Free energy of the Blume–Capel model on a two-dimensional net with coordination 2, 4, 5 and 7

The infinite net has sites A, B, C and D in each cell (x,y). The bonds are A–A(0,1), A–B, A–D, A–D(0,−1), B–C(−1,0), C–D, C–D(0,−1), C–D(0,1), D–D(0,1) and their translates, where a bare letter means cell 0. Each site has a spin σ = +1, 0 or −1. The Boltzmann weight has a factor (3/2)^(σᵢσⱼ) for each bond. Z sums these weights on a box of N sites with free boundaries. Bound p = lim (ln Z)/N, which is −βf per site.

Bounds are rounded outwards (lower ones down, upper ones up). Gaps and percentages come from the printed numbers.

Give the states +, 0, − independent probabilities (17/22, 2/11, 1/22) on A; (12/23, 7/23, 4/23) on B; (33/46, 5/23, 3/46) on C; (29/33, 7/66, 1/66) on D. By Gibbs–Bogoliubov, p is at least any state's entropy plus its mean log weight, here 0.7046 + 1.1751 ln(3/2), so p ≥ 1.1810.

Order the sites by y, then x, then letter, and write the weight as a product of one factor W per site, which depends on that site and on a few earlier ones, its shield. Summing over the last site turns its W into a number R(shield), and so on backwards, so each site multiplies Z by between min R and max R. Moving a positive factor from some sites in one W to their translates in another leaves p unchanged, and can make R more even. Each site is numbered 0, and its shield 1, 2, … is the first k of its list, but always includes those before the semicolon, with which it interacts.
A: D(0,−1), A(0,−1); C(0,−1), C(−1,0), D(−1,0), D(1,−1), A(1,−1)
B: A, C(−1,0);
C: D(0,−1); A, C(0,−1), D(1,−1), A(1,−1), C(1,−1), D(−1,0)
D: C, A, D(0,−1), C(0,−1); D(−1,0), D(1,−1), C(−1,0)
Shield states are listed up to reversing all spins.

With nothing moved, only the sites that interact with site 0 matter.
A: W = (3/2)^(σ₀σ₁ + σ₀σ₂), so R(++) = 9/4 + 1 + 4/9 = 133/36, R(+0) = R(0+) = 3/2 + 1 + 2/3 = 19/6, R(+−) = R(00) = 3.
B: W = (3/2)^(σ₀σ₁ + σ₀σ₂), so R(++) = 9/4 + 1 + 4/9 = 133/36, R(+0) = R(0+) = 3/2 + 1 + 2/3 = 19/6, R(+−) = R(00) = 3.
C: W = (3/2)^(σ₀σ₁), so R(+) = 3/2 + 1 + 2/3 = 19/6, R(0) = 3.
D: W = (3/2)^(σ₀σ₁ + σ₀σ₂ + σ₀σ₃ + σ₀σ₄). The 41 sums run from R(++−−) = 3 = 3.000 to R(++++) = 5.0625 + 1 + 0.1975 = 6.260.
Hence, rounding outwards, 3 × 3 × 3 × 3.000 ≤ e^(4p) ≤ 133/36 × 133/36 × 19/6 × 6.261, and 1.098 ≤ p ≤ 1.401.

At k = 1, move factors from 2 of A to 0 of A; 1 of A to 0 of D; 1 of C to 0 of D; 1,2 of A to 0,2 of D; 2,3 of D to 0,1 of A and 1,3 of D to 0,1 of C.
A: W = (3/2)^(σ₀σ₁ + σ₀σ₂) · (18/17)^(σ₀² − σ₂²) · (8/9)^(σ₁²) · (6/7)^(σ₁σ₂) · (6/5)^(σ₀σ₁), so R(++) = 2.057 + 0.720 + 0.282 = 3.059, R(+0) = 1.694 + 0.889 + 0.523 = 3.106, R(+−) = 1.2444 + 0.9794 + 0.8642 = 3.088, R(0+) = 1.500 + 0.944 + 0.667 = 3.111, R(00) = 2×1.059 + 1 = 3.118.
B: W = (3/2)^(σ₀σ₁ + σ₀σ₂), so R(++) = 9/4 + 1 + 4/9 = 133/36, R(+0) = R(0+) = 3/2 + 1 + 2/3 = 19/6, R(+−) = R(00) = 3.
C: W = (3/2)^(σ₀σ₁) · (10/11)^(σ₁²) · (8/7)^(σ₀σ₁), so R(+) = 120/77 + 10/11 + 35/66 = 1385/462, R(0) = 3.
D: W = (3/2)^(σ₀σ₁ + σ₀σ₂ + σ₀σ₃ + σ₀σ₄) · (9/8)^(σ₀²) · (11/10)^(σ₀²) · (7/6)^(σ₀σ₂) · (5/6)^(σ₂σ₃) · (7/8)^(σ₁σ₃). The 41 sums run from R(+0+−) = 1.624 + 0.875 + 0.722 = 3.221 to R(++−+) = 4.455 + 1.371 + 0.647 = 6.473.
Hence, rounding outwards, 3.058 × 3 × 1385/462 × 3.221 ≤ e^(4p) ≤ 3.118 × 133/36 × 3 × 6.473, and 1.120 ≤ p ≤ 1.353.

Next, arbitrary moved factors are optimized for each side separately, the lower one by a local search. The upper bound is then the Markov entropy decomposition, which replaces the entropy per site by that of a site given its shield. Gaps are relative to Δ = p − 1.0986, the gain over uniformly random states, which is 0.128 at the midpoint of the best bounds.
k | shield states | p ≥ | p ≤ | gap/Δ | time
1 | 53 | 1.196 | 1.291 | 74% | 0.3 s
2 | 56 | 1.199 | 1.267 | 53% | 0.3 s
3 | 74 | 1.211 | 1.246 | 27% | 0.3 s
4 | 128 | 1.218 | 1.236 | 14% | 0.4 s
5 | 371 | 1.220 | 1.233 | 10% | 0.9 s
6 | 1,100 | 1.2223 | 1.2311 | 6.9% | 4 s
7 | 3,287 | 1.2246 | 1.2292 | 3.6% | 39 s

The Bethe approximation, 1.2032, lies 17% of Δ below the best lower bound. At k = 5, the upper bound is 1.401 with nothing moved, 1.328 with one-site factors, 1.239 with pairs, 1.234 with triples and 1.233 with four-site factors, as with all factors.

The local distribution that attains the k = 7 upper bound has, uncertified, ⟨σᵢσⱼ⟩ = 0.391 and ⟨σᵢ²⟩ = 0.763, against 0.522 and 0.798 in the product state. With an added weight w^(σᵢ²) for each site, the bounds on p are these.
w | product state ≥ | k = 5 ≥ | k = 5 ≤
4/5 | 1.008 | 1.0586 | 1.0674
7/8 | 1.076 | 1.122 | 1.133
10/11 | 1.106 | 1.149 | 1.161
1 | 1.181 | 1.220 | 1.233
11/10 | 1.257 | 1.293 | 1.307
8/7 | 1.289 | 1.323 | 1.337
5/4 | 1.363 | 1.395 | 1.409